A Landau-level droplet of ten bosons at L = 27 with Gaussian repulsion: bounds from smaller clusters

Ten bosons in the plane are restricted to one Landau level, with orbitals of angular momentum 0, 1, 2, … and total angular momentum L = 27, which leaves 2,112 states. A pair of relative angular momentum m (even) has the energy V_m = (3/4)^m, as for a Gaussian potential in the lowest level. Bound the least interaction energy E.

Bounds are rounded outwards (lower ones down, upper ones up), the certificate's constant down, and the first term of each S(x) up. Gaps come from the printed numbers.

The energy is Σ V_m n_m, where n_m ≥ 0 is the mean number of pairs with that m, so conditions on the n_m bound it from below. The m of the 45 pairs sum to 10/2 times the part of L that isn't in the centre of mass, so Σ m n_m ≤ 10·27/2 = 135, a mean m ≤ 3. The optimum, on the convex hull of V_m, is n₂ = 22.5 and n₄ = 22.5, with V₂ = 9/16 and V₄ = 81/256, so E ≥ 22.5·(9/16) + 22.5·(81/256) → 19.77.

The guiding-centre structure factor at wave number √x is a mean square. Averaged over directions, that says S(x) = 5 exp(x/2) + Σ n_m L_m(x) ≥ 0, with Laguerre's L_m. With the first term rounded up, that optimum has S(1) ≈ 8.25 + 22.5·(−0.500) + 22.5·(−0.625) ≈ −17.1. Imposing it at 19 points up to x = 5 gives 22.29, at n₀ ≈ 12.15, n₄ ≈ 31.06 and n₆ ≈ 1.79 (rounded afterwards). The rounded certificate is V_m ≥ 0.7833 − 0.0841 m + 0.216 L_m(0.8) for m = 0, 2, …, 26, so E ≥ 45·0.7833 − 0.0841·135 − 0.216·7.46 ≥ 22.28. The unrounded certificate, which isn't printed, proves the stronger 22.29.

Clusters give another bound. Let e_k(M) be the least energy of k particles with angular momentum M. Any k of the ten have the same energy per pair as the whole, and a mean internal M ≤ 27(k − 1)/9, so the lower convex hull of e_k over all M ≤ 27 bounds that energy. Only M near the mean are listed, but the hull also takes in the others, bounded by diagonalization or by the hull for k − 1.
k = 3, mean M ≤ 6: for M = 1 to 11, e₃ ≥ 3, 2.3437, 2.0156, 1.9028, 1.6823, 1.3439, 1.3439, 1.166, 0.9005, 0.9005, 0.8258. The hull rests on M = 6, so E ≥ (45/3)·1.3439 ≥ 20.15.
k = 4, mean M ≤ 9: for M = 4 to 14, e₄ ≥ 4.2499, 4.1953, 3.6659, 3.4028, 3.0797, 2.9514, 2.7458, 2.5475, 2.2417, 2.2417, 2.0862. The hull rests on M = 8 and 12, so E ≥ (45/6)·[(3/4)·3.0797 + (1/4)·2.2417] ≥ 21.52.
k = 5, mean M ≤ 12: for M = 7 to 17, e₅ ≥ 6.6182, 6.1297, 5.844, 5.4382, 5.2752, 4.9443, 4.6724, 4.4772, 4.1631, 4.0355, 3.8497. The hull rests on M = 10 and 13, so E ≥ (45/10)·[(1/3)·5.4382 + (2/3)·4.6724] ≥ 22.17.
k = 6, mean M ≤ 15: for M = 10 to 20, e₆ ≥ 9.275, 8.9368, 8.4221, 8.3215, 7.8809, 7.4723, 7.1882, 6.9785, 6.5948, 6.4935, 6.1724. The hull rests on M = 15, so E ≥ (45/15)·7.4723 ≥ 22.41.
k = 7, mean M ≤ 18: for M = 13 to 23, e₇ ≥ 12.634, 12.0487, 11.805, 11.4346, 10.9917, 10.5716, 10.2639, 10.0182, 9.5514, 9.3522, 9.125. The hull rests on M = 18, so E ≥ (45/21)·10.5716 ≥ 22.65.
k = 8, mean M ≤ 21: for M = 16 to 26, e₈ ≥ 16.3077, 16.0807, 15.5745, 15.0806, 14.6643, 14.225, 13.859, 13.5805, 13.0481, 12.8916, 12.5161. The hull rests on M = 21, so E ≥ (45/28)·14.225 ≥ 22.86.

From above, the best single configuration, in the orbitals 0¹ 3⁹ (exponents are occupations), has n₀, n₂, …, n₁₄ ≈ 13.50, 13.50, 6.75, 11.25, 0, 0, 0, 0 and, from all its unrounded n_m, E ≤ 25.24. Diagonalization gives 10.07, 14.39, 9.95, 9.23, 1.29, 0.07, 0.002, 7×10⁻⁵ and E ≤ 23.09.
bound | largest matrix | E ≥ | gap/23.09 | time
pairs | 1 | 19.77 | 14% | –
pairs and S(x) | 1 | 22.29 | 3.5% | 8 ms
k = 3 | 16 | 20.15 | 13% | 10 ms
k = 4 | 64 | 21.52 | 6.8% | 20 ms
k = 5 | 333 | 22.17 | 4.0% | 80 ms
k = 6 | 282 | 22.41 | 2.9% | 50 ms
k = 7 | 1175 | 22.65 | 1.9% | 1 s
k = 8 | 1297 | 22.86 | 1.0% | 1 s

For L = 24 to 29, the best of these methods, rerun at each L (reaching k = 8, 8, 8, 8, 8 and 7, with clusters capped at 1,600 states), put E in [24.42, 24.66], [23.90, 24.18], [23.38, 23.69], [22.86, 23.09], [22.37, 22.64], [21.68, 22.31]. So it falls strictly on reaching L = 25, 26, 27, 28 and 29, where the lowest state can't be a centre-of-mass excitation.